Contact forces on a line: energy bounds for AAABC with masses 2 : 2 : 1

Particles on a continuous line, at zero total momentum, have H = Σpᵢ²/2mᵢ − Σgᵢⱼ δ(xᵢ − xⱼ), with ħ = 1, masses m_A = 2, m_B = 2 and m_C = 1, and couplings g_AA = 3, g_AB = 1, g_AC = 4 and g_BC = −1. Like particles are bosons. Bound the bottom E of the spectrum of AAABC, and test its stability.

Bounds given as decimals are rounded outwards (lower ones down, upper ones up), and decimal values of ε down. Percentages come from the printed numbers.

Pairs. If the kinetic energy is shared out as Σaᵢⱼpᵢⱼ², with pᵢⱼ conjugate to xᵢ − xⱼ, each attractive pair contributes at least −g²/4a. With μ the reduced mass, the naive a = 1/(8μ) drops the pairs' overall motion, and Hall and Post's a = (mᵢ + mⱼ)/(2μΣm) does not. Their optimized version also mixes spectators' momenta into each pᵢⱼ (particles are numbered alphabetically). Percentages are gaps to the best upper bound, relative to its size.
The attractive pairs AA, AB and AC get a = (1/8, 1/8, 3/16) and E ≥ 3 × (−18) + 3 × (−2) + 3 × (−64/3) = −124 (138%), or a = (2/9, 2/9, 1/4) and E ≥ 3 × (−81/8) + 3 × (−9/8) + 3 × (−16) = −327/4 (57%). With p₁₂ = (p₁ − p₂)/2, p₁₄ = (p₁ − p₄)/2 + (31/96)(p₂ + p₃) + (11/32)p₅ and p₁₅ = (p₁ − p₅)/2 + (2/21)(p₂ + p₃) + (1/7)p₄, the shares can be a = (0.24795, 0.13882, 0.36426), rounded down, and E ≥ −65.57 (26%).

Orderings. Cut space into the orderings of the particles, and split each contact's g into shares y and y′ for the two orderings that meet there. In one ordering, give the particles numbers u that step up by y from left to right. Completing the squares |∂ᵢΨ + 2mᵢuᵢΨ|², with Σmu shifted to 0, absorbs those shares and leaves the energy ε = −2[Σmu² − (Σmu)²/Σm], so E ≥ min ε. One choice is y = g/2. Another is Barta's, 2mᵢuᵢ = −∂ᵢ ln ψ for ψ = exp(−Σκᵢⱼ|xᵢ − xⱼ|) with κ = μg, and then ε is ψ's local energy. Mirror images are counted together.
Here κ = 3 (AA), 1 (AB), 8/3 (AC) and −2/3 (BC).
ordering | ε for y = g/2 | 2mu from ψ | its ε
AAABC | −286/9 | −29/3, −11/3, 7/3, 11/3, 22/3 | −175/3
AAACB | −526/9 | −29/3, −11/3, 7/3, 26/3, 7/3 | −67
AABAC | −30 | −29/3, −11/3, 5/3, 13/3, 22/3 | −59
AABCA | −226/9 | −29/3, −11/3, 5/3, 2, 29/3 | −475/9
AACAB | −946/9 | −29/3, −11/3, 10/3, 23/3, 7/3 | −145/3
AACBA | −34 | −29/3, −11/3, 10/3, 1/3, 29/3 | −167/3
ABAAC | −322/9 | −29/3, −1/3, −5/3, 13/3, 22/3 | −167/3
ABACA | −595/9 | −29/3, −1/3, −5/3, 2, 29/3 | −445/9
ACAAB | −95 | −29/3, −2, 5/3, 23/3, 7/3 | −379/9
BAAAC | −526/9 | −7/3, −23/3, −5/3, 13/3, 22/3 | −145/3
Halving is limited by AACAB, where u = (0, 3/2, 7/2, 11/2, 6) and E ≥ −2[597/4 − (59/2)²/9] = −946/9 (101%). Barta's choice is limited by AAACB, and gives E ≥ −67 (28%).

Best shares. Maximizing min ε, with y + y′ ≥ g at each contact, is a convex problem, whose solution is rounded here. The last column compares its multipliers with the orderings' probabilities in the best one-term trial state, each rounded so that they add up to 1.
ordering | y | ε | probability
AAABC | 1.5, 1.5, 0.454, 2.131 | −52.45 | 0.057 / 0.064
AAACB | 1.5, 1.5, 2.899, −3.131 | −52.45 | 0.183 / 0.164
AABAC | 1.5, 1.226, 0.546, 2.508 | −52.45 | 0.056 / 0.054
AABCA | 1.5, 1.272, 0.576, 1.492 | −52.45 | 0.040 / 0.041
AACAB | 1.5, 2.055, 1.101, −1.347 | −52.44 | 0.143 / 0.149
AACBA | 1.5, 2.444, −1.576, 2.347 | −52.44 | 0.049 / 0.045
ABAAC | 2.084, −0.226, 1.5, 2.537 | −52.45 | 0.071 / 0.063
ABACA | 2.203, −0.272, 1.556, 1.463 | −52.45 | 0.050 / 0.048
ACAAB | 1.236, 1.945, 1.5, −1.203 | −52.46 | 0.148 / 0.161
BAAAC | −1.084, 1.5, 1.5, 2.764 | −52.44 | 0.203 / 0.211
So E ≥ −52.46, and with six decimals in y, E ≥ −52.45 (0.52%, 0.1 s).

Upper bounds. The state exp(−Σ c × gap between neighbours) is continuous if each rate c depends only on the two groups that the gap separates, and an ordering then has weight Π1/c, as does its mirror image.
Barta's ψ has c = 29/3 (A|AABC), 7/3 (B|AAAC), 22/3 (C|AAAB), 40/3 (AA|ABC), 10 (AB|AAC), 35/3 (AC|AAB) and 11 (BC|AAA), and the weighted mean of its ε gives E ≤ −51.76. Rates (9.7, 2.9, 7.4, 13, 11, 12, 10) give −51.99, and a sum of six such terms gives −52.18 (7.2 s).

Result. The same method bounds the fragments, whose energies are the break-up thresholds. For the whole cluster, −52.45 ≤ E ≤ −52.18. The thresholds obey E(AAAC) ≥ −49.67, E(AAAB) ≥ −22.32, E(AABC) ≥ −21.36 and E(AAC) + E(AB) ≥ −20.91, and the rest are no lower than the last, so AAABC is stable by at least 2.5.